A sum of squares for free fermions on a graph of six sites and seven bonds

The c are fermion operators, and n = c†c. There are N particles. Enclose the lowest eigenvalue E₀ of
  H = n₃ + n₄ − (c†₁c₂ + c†₂c₃ + 2c†₂c₄ + c†₃c₄ + 2c†₃c₅ + c†₄c₅ + c†₄c₆ + h.c.); N = 2

Bounds are rounded outwards (lower ones down, upper ones up). Unless stated otherwise, percentages come from the rounded numbers as printed.

The aim is to write the energy as a constant plus squares A†A, whose means cannot be negative. H is unchanged by complex conjugation. Average the ground state over the group that this generates, and write ≃ between operators that then have equal means. Then H ≃ n₃ + n₄ − 2c†₁c₂ − 2c†₂c₃ − 4c†₂c₄ − 2c†₃c₄ − 4c†₃c₅ − 2c†₄c₅ − 2c†₄c₆. Take
  A₁ = 2c₂ − 7c₃ + 5c₅
    A₁†A₁ = 4n₂ + 49n₃ + 25n₅ − (14c†₂c₃ − 10c†₂c₅ + 35c†₃c₅ + h.c.) ≃ 4n₂ + 49n₃ + 25n₅ − 28c†₂c₃ + 20c†₂c₅ − 70c†₃c₅
  A₂ = 6c₁ − 8c₂ + 3c₄ + c₆
    A₂†A₂ = 36n₁ + 64n₂ + 9n₄ + n₆ − (48c†₁c₂ − 18c†₁c₄ − 6c†₁c₆ + 24c†₂c₄ + 8c†₂c₆ − 3c†₄c₆ + h.c.) ≃ 36n₁ + 64n₂ + 9n₄ + n₆ − 96c†₁c₂ + 36c†₁c₄ + 12c†₁c₆ − 48c†₂c₄ − 16c†₂c₆ + 6c†₄c₆
  A₃ = 2c₂ + c₃ − 5c₄ + c₅ + 2c₆
    A₃†A₃ = 4n₂ + n₃ + 25n₄ + n₅ + 4n₆ + (2c†₂c₃ − 10c†₂c₄ + 2c†₂c₅ + 4c†₂c₆ − 5c†₃c₄ + c†₃c₅ + 2c†₃c₆ − 5c†₄c₅ − 10c†₄c₆ + 2c†₅c₆ + h.c.) ≃ 4n₂ + n₃ + 25n₄ + n₅ + 4n₆ + 4c†₂c₃ − 20c†₂c₄ + 4c†₂c₅ + 8c†₂c₆ − 10c†₃c₄ + 2c†₃c₅ + 4c†₃c₆ − 10c†₄c₅ − 20c†₄c₆ + 4c†₅c₆
  A₄ = 2c†₁ + 8c†₂ + 6c†₃ + 7c†₄ + 6c†₅ + 2c†₆
    A₄†A₄ = 193 − 4n₁ − 64n₂ − 36n₃ − 49n₄ − 36n₅ − 4n₆ − (16c†₁c₂ + 12c†₁c₃ + 14c†₁c₄ + 12c†₁c₅ + 4c†₁c₆ + 48c†₂c₃ + 56c†₂c₄ + 48c†₂c₅ + 16c†₂c₆ + 42c†₃c₄ + 36c†₃c₅ + 12c†₃c₆ + 42c†₄c₅ + 14c†₄c₆ + 12c†₅c₆ + h.c.) ≃ 193 − 4n₁ − 64n₂ − 36n₃ − 49n₄ − 36n₅ − 4n₆ − 32c†₁c₂ − 24c†₁c₃ − 28c†₁c₄ − 24c†₁c₅ − 8c†₁c₆ − 96c†₂c₃ − 112c†₂c₄ − 96c†₂c₅ − 32c†₂c₆ − 84c†₃c₄ − 72c†₃c₅ − 24c†₃c₆ − 84c†₄c₅ − 28c†₄c₆ − 24c†₅c₆
  A₅ = 4c†₁ + 2c†₂ − 3c†₃ − 3c†₅
    A₅†A₅ = 38 − 16n₁ − 4n₂ − 9n₃ − 9n₅ − (8c†₁c₂ − 12c†₁c₃ − 12c†₁c₅ − 6c†₂c₃ − 6c†₂c₅ + 9c†₃c₅ + h.c.) ≃ 38 − 16n₁ − 4n₂ − 9n₃ − 9n₅ − 16c†₁c₂ + 24c†₁c₃ + 24c†₁c₅ + 12c†₂c₃ + 12c†₂c₅ − 18c†₃c₅
  (Σn − 2) = −2 + n₁ + n₂ + n₃ + n₄ + n₅ + n₆, whose mean is 0
Let W = 3A₁†A₁ + A₂†A₂ + 6A₃†A₃ + A₄†A₄ + A₅†A₅ − 36(Σn − 2), and compare it with the energy term by term:
operator | coefficient in W | in 72H
c†₁c₂ | −96 − 32 − 16 = −144 | −144
c†₂c₃ | 3·(−28) + 6·4 − 96 + 12 = −144 | −144
c†₂c₄ | −48 + 6·(−20) − 112 = −280 | −288
c†₃c₄ | 6·(−10) − 84 = −144 | −144
c†₃c₅ | 3·(−70) + 6·2 − 72 − 18 = −288 | −288
c†₄c₅ | 6·(−10) − 84 = −144 | −144
c†₄c₆ | 6 + 6·(−20) − 28 = −142 | −144
n₃ | 3·49 + 6 − 36 − 9 − 36 = 72 | 72
n₄ | 9 + 6·25 − 49 − 36 = 74 | 72
n₂ | 3·4 + 64 + 6·4 − 64 − 4 − 36 = −4 | 0
c†₂c₅ | 3·20 + 6·4 − 96 + 12 = 0 | 0
n₅ | 3·25 + 6 − 36 − 9 − 36 = 0 | 0
n₁ | 36 − 4 − 16 − 36 = −20 | 0
c†₁c₄ | 36 − 28 = 8 | 0
c†₁c₆ | 12 − 8 = 4 | 0
c†₂c₆ | −16 + 6·8 − 32 = 0 | 0
n₆ | 1 + 6·4 − 4 − 36 = −15 | 0
c†₃c₆ | 6·4 − 24 = 0 | 0
c†₅c₆ | 6·4 − 24 = 0 | 0
c†₁c₃ | −24 + 24 = 0 | 0
c†₁c₅ | −24 + 24 = 0 | 0
1 | 193 + 38 − 36·(−2) = 303 | 0
So 72H ≃ W − 303 + 20n₁ + 4n₂ − 2n₄ + 15n₆ − 8c†₁c₄ − 4c†₁c₆ − 8c†₂c₄ − 2c†₄c₆. As ⟨W⟩ ≥ 0 and products of n's have means in [0, 1] and the other terms in [−½, ½], E₀ ≥ (−303 − 2 − 4 − 2 − 4 − 1)/72 = −79/18 ≥ −4.3889.

For an upper bound, fill the orthogonal orbitals (−3, −3, 2, −1, 3, −1) and (1, 4, 4, 4, 4, 1). Then γᵢⱼ = ⟨c†ᵢcⱼ⟩ is the sum of vᵢvⱼ/|v|² over the orbitals v, so γ₁₁ = 19/66, γ₂₂ = γ₅₅ = 17/33, γ₃₃ = 4/11, γ₄₄ = 3/11, γ₆₆ = 1/22, γ₁₂ = γ₂₄ = 1/3, γ₂₃ = 2/33, γ₃₄ = 2/11, γ₃₅ = 14/33, γ₄₅ = 5/33, γ₄₆ = 1/11. This gives −6·(1/3) − 2·(2/33) − 2·(2/11) − 4·(14/33) − 2·(5/33) − 2·(1/11) = −14/3 from the hopping and 4/11 + 3/11 = 7/11 from the site terms. So ⟨H⟩ = −133/33 ≤ −4.0303.

Hence −4.3889 ≤ E₀ ≤ −4.0303, a gap of 7.7% of the energy that the trial state gains by hopping (4.667). Numerically (uncertified) E₀ ≈ −4.0575, so the lower bound has 92% of the slack. Of the unrounded lower bound's slack in the ground state, in shares rounded to add up, the squares in turn hold 1%, 9%, 3%, 3%, 11%, and the leftover terms 73%.